Ising model on the NbO net, with J₁, J₂, W₁, W₂ and h

The infinite NbO net consists of the integer points (x, y, z) with one or two odd coordinates, with metric R² = x² + y² + z². Each site has a spin σ = ±1, and H = Σ J σᵢσⱼ + Σ W σᵢσⱼσₖ − Σ h σᵢ, counting each pair once, with couplings labelled by symmetry class. W₁ acts on every image of the right triangle (1,0,0), (0,1,0), (1,1,0) (4 per site). W₂ acts on every image of the equilateral triangle (1,0,0), (0,1,0), (0,0,1) (8/3 per site).

class | R² | example | pairs per site
1 | 1 | (1,0,0) to (1,1,0) | 2
2 | 2 | (1,0,0) to (0,1,0) | 4

Bound the ground-state energy per site, E₀, for (J₁, J₂, W₁, W₂, h) = (−20, 8, −7, 1, 1), (4, −2, 1, −1, 1) and (5, 3, 1, 1, 1).

With spatial averages M = ⟨σ⟩, C = ⟨σᵢσⱼ⟩ and T = ⟨σᵢσⱼσₖ⟩, the energy per site is E = 2J₁C₁ + 4J₂C₂ + 4W₁T₁ + (8/3)W₂T₂ − hM. An inequality that holds in every state of a small cluster can be averaged over all the cluster's symmetry images. That makes it a linear constraint on these moments in any configuration, periodic or not. Below, a, b, c, … are the values on a cluster's sites, in order, and brackets give the classes of their pairs. Each step adds a constraint that the last optimum violates, and minimizes E again. The steps were picked from a wider search, with the final certificate known.

For (−20, 8, −7, 1, 1), E = −M − 40C₁ + 32C₂ − 28T₁ + (8/3)T₂. Term by term, E ≥ −311/3 at the moments (M, C₁, C₂, T₁, T₂) = (1, 1, −1, 1, −1).
On the pair a (1,0,0), b (0,1,0) [in class 2], L₁ = ⟨(1−a)(1−b)⟩ = 1 − 2M + C₂ ≥ 0. It was −2 at the last optimum; now linear programming gives E ≥ −308/3 at (0, 1, −1, 1, −1).
On the right triangle a (1,0,0), b (0,1,0), c (1,1,0) [ac, bc in class 1; ab in 2], ⟨(a+b−c)²⟩ = 3 − 4C₁ + 2C₂ ≥ 1, as the sum is odd, so L₂ = 1 − 2C₁ + C₂ ≥ 0. It was −2; now E ≥ −188/3 at (0, 0, −1, 1, −1).
On (1,0,0), (0,1,0), (0,0,1) [all pairs in class 2], (a+b+c)² ≥ 1 gives L₃ = 1 + 3C₂ ≥ 0. It was −2; now E ≥ −55 at (1/3, 1/3, −1/3, 1, −1).
On (1,0,0), (0,1,0), (1,1,0) [ac, bc in 1; ab in 2; abc in T₁], L₄ = ⟨(1+a)(1+b)(1−c)⟩ = 1 + M − 2C₁ + C₂ − T₁ ≥ 0. It was −2/3; now E ≥ −125/3 at (1/3, 0, −1/3, 1, −1).
On the sites of L₄, L₅ = ⟨(1−a)(1−b)(1−c)⟩ = 1 − 3M + 2C₁ + C₂ − T₁ ≥ 0. It was −4/3; now E ≥ −119/3 at (1, 1, 1, 1, −1).
On (1,0,0), (0,1,0), (0,0,1), add these lines, whose means follow the arrows:
  −(a + b + c) → −3M
  −(ab + ac + bc) → −3C₂
  3abc → 3T₂
Over 2³ states the least sum is −3, so L₆ = 1 − M − C₂ + T₂ ≥ 0. It was −2; now E ≥ −109/3 at (1/3, 1/3, −1/3, 1/3, −1).
The certificate is E + 109/3 = (17/3)L₁ + 24L₄ + 4L₅ + (5/3)L₆ + (1 + T₂), in which no term is negative. From above, a search of periodic cells suggests σ = −1 only at (0,0,1), (0,1,1), with periods (2,0,0), (0,2,0), (0,0,2) (6-site cell). Per cell 4 of 12 and 16 of 24 pairs are antiparallel, which matches the optimum, so E₀ = −109/3.
Relative to the ordering energy (a uniformly random configuration’s energy minus this one’s), 109/3, the gap went 185%, 183%, 72%, 51%, 15%, 9.2%, 0, and dropping one constraint reopens it to 51% (L₄), 15% (L₅) or 9.2% (L₆). Dropping just L₁ costs nothing. For general couplings the multipliers are (4J₂ + 8W₁ + h − 2J₁)/3 on L₁, (−J₁ − 4W₁)/2 on L₄, (J₁ − 4W₁)/2 on L₅, (h − 2J₁ − 8J₂ − 4W₁)/3 on L₆ and (2J₁ + 8J₂ + 4W₁ + 8W₂ − h)/3 on (1 + T₂). Varying h alone, the proof holds for −4 ≤ h ≤ 4. Above 4 the structure is beaten by σ = +1 everywhere, with moments (1, 1, 1, 1, 1).

For (4, −2, 1, −1, 1), E = −M + 8C₁ − 8C₂ + 4T₁ − (8/3)T₂. With L₁ to L₆, E ≥ −23 at (1/3, −1, 1, −1, 1).
On (1,0,0), (1,1,0) [in class 1], L₇ = ⟨(1−a)(1−b)⟩ = 1 − 2M + C₁ ≥ 0. It was −2/3; now E ≥ −68/3 at (0, −1, 1, −1, 1).
On the sites of L₆, add:
  a + b + c → 3M
  −(ab + ac + bc) → −3C₂
  −3abc → −3T₂
Over 2³ states the least sum is −3, so L₈ = 1 + M − C₂ − T₂ ≥ 0. It was −1; now E ≥ −20 at (0, −1, 1, −1, 0).
On (1,0,0), (0,1,0), (1,1,0) [ab in class 2; abc in T₁], ⟨(1−a)(1+b)(1−c) + (1+a)(1−b)(1−c)⟩ = 2 − 2M − 2C₂ + 2T₁, so L₉ = 1 − M − C₂ + T₁ ≥ 0. It was −1; now E ≥ −49/3 at (−1, −1, 1, −1, −1).
On the sites of L₇, L₁₀ = ⟨(1+a)(1+b)⟩ = 1 + 2M + C₁ ≥ 0. It was −2; now E ≥ −16 at (0, −1, 1, 0, 0).
The certificate is E + 16 = (8/3)L₈ + 4L₉ + (1/6)L₁₀ + (47/6)(1 + C₁) + (4/3)(1 − C₂). Take σ = −1 only where x + y + z ≡ 0 mod 2 (6-site cell). Per cell 12 of 12 and 0 of 24 pairs are antiparallel, which matches the optimum, so E₀ = −16.
Relative to the ordering energy, 16, the gap went 44%, 42%, 25%, 2.1%, 0, and dropping one constraint reopens it to 17% (L₈), 25% (L₉) or 2.1% (L₁₀). As M = (1/2)L₁₀ − (1/2)(1 + C₁), any configuration within ε of E₀ has −(3/47)ε ≤ M ≤ 3ε.

For (5, 3, 1, 1, 1), E = −M + 10C₁ + 12C₂ + 4T₁ + (8/3)T₂. With L₁ to L₁₀, E ≥ −59/3 at (−1/21, −19/21, −1/3, −1, −1).
On the sites of L₂, (a+b+c)² ≥ 1 gives L₁₁ = 1 + 2C₁ + C₂ ≥ 0. It was −8/7; now E ≥ −43/3 at (1/3, −1/3, −1/3, −1, −1).
The certificate is E + 43/3 = (1/2)L₁ + (13/6)L₃ + 5L₁₁ + 4(1 + T₁) + (8/3)(1 + T₂). Take σ = −1 only where y + z ≡ 0 mod 2 (3-site cell). Per cell 4 of 6 and 8 of 12 pairs are antiparallel, which matches the optimum, so E₀ = −43/3.
Relative to the ordering energy, 43/3, the gap went 37%, 0, and dropping one constraint reopens it to 30% (L₃) or 37% (L₁₁). Dropping just L₁ costs nothing. For general couplings the multipliers are h/2 on L₁, (8J₂ − 2J₁ − h)/6 on L₃, J₁ on L₁₁, 4W₁ on (1 + T₁) and 8W₂/3 on (1 + T₂). Varying W₂ alone, the proof holds for W₂ ≥ 0.

The searches whose results were kept took 1 s.